Bazley's matrices for the lowest S state of two particles of masses 5 and 1 around a charge 3

In the continuum, with a fixed nucleus, in units of 1/3 bohr and 9 hartree,
H = p₁²/10 + p₂²/2 − 1/r₁ − 1/r₂ + 1/(3r₁₂).
Bound E, the bottom of the spectrum with L = 0 and even parity.

Final and intermediate bounds are rounded outwards (lower ones down, upper ones up), with their coefficients rounded in the safe direction. Gaps come from the printed bounds.

1. No repulsion. The lowest S levels Eₖ are −3 (1s1s), −21/8 (1s2s), −23/9 (1s3s) and −81/32 (1s4s), with the continuum at −5/2, so E ≥ −3. The radial functions, before normalizing, are
1s of particle 1: e^(−5r); 1s of particle 2: e^(−r); 2s of particle 2: (2 − r)e^(−r/2); 3s of particle 2: (27 − 18r + 2r²)e^(−r/3).

2. The matrix B of r₁₂. With x < y the two radii, r₁₂'s Legendre series contains (x²/(3y) + y)P₀. Call the radial integrals Dₖ. For example, particle 1's 1s cloud, spherically averaged, lies at a mean distance r + 1/(25r) − (1/(25r) + 0.1)e^(−10r) from a point at radius r.
B₁₁ = D₀ ≈ 1.53843
B₁₂ = D₀ ≈ −0.550873
B₂₂ = D₀ ≈ 6.00981
B₁₃ = D₀ ≈ −0.239540
B₂₃ = D₀ ≈ −1.84833
B₃₃ = D₀ ≈ 13.5044

3. Projecting the repulsion. On any span of these states, 1/(3r₁₂) ≥ B⁻¹/3 by Cauchy–Schwarz, while states outside it keep at least the next bare level. With 1s1s alone, B₁₁ ≤ 1.5385 gives E ≥ min(−3 + 1/(3·1.5385), −21/8) ≥ −2.7834.
For more states, let M = 3B + diag(1/(Eₖ − e)). By Sylvester's law of inertia, the projected operator has as many levels below e as there are Eₖ < e, less the number of M's negative pivots. Each M below comes from the rounded B, and its pivots have the same signs with the exact B.
With 1s2s added, at e = −2.7781, above one bare level, M ≈ [0.10876, −1.652619; −1.652619, 24.56111] has pivots 0.11, −0.55. So E ≥ −2.7781.
With 1s3s added, at e = −2.7767, above one bare level, M ≈ [0.13701, −1.652619, −0.718620; −1.652619, 24.62139, −5.54499; −0.718620, −5.54499, 45.0351] has pivots 0.14, 4.69, −1.83. So E ≥ −2.7767.
Likewise, at e = −2.5649, above two bare levels, M ≈ [2.31697, −1.652619, −0.718620; −1.652619, 1.39049, −5.54499; −0.718620, −5.54499, 147.5287] has pivots 2.32, 0.21, −26.0, so the second S level is at least −2.5649.

4. A trial state. Couple the orbitals e^(−7r) (s) and e^(−r) (s), which have ⟨p²⟩ = 49 and 1, and ⟨1/r⟩ = 7 and 1.
The first has the potential 1/r − (1/r + 7)e^(−14r), which over the second's radial density 4r²e^(−2r) gives F⁰ ≈ 1 − 0.015625 − 0.013672 = 0.970703.
Multiplying the exponents by t gives ⟨H⟩ ≤ 5.4t² − 7.676432t, whose minimum at t ≈ 0.7108 proves E ≤ −2.7281.

Result: −2.7767 ≤ E ≤ −2.7281. Relative to the trial energy's rise above step 1, 0.2719, the gaps are 20.3% (one state), 18.4% (two states) and 17.9% (three states). A large basis gives −2.7296 (uncertified), 0.0471 above the lower bound and 0.0015 below the upper. Removing the outer particle within this sector takes between 2.05 and 2.50 hartrees.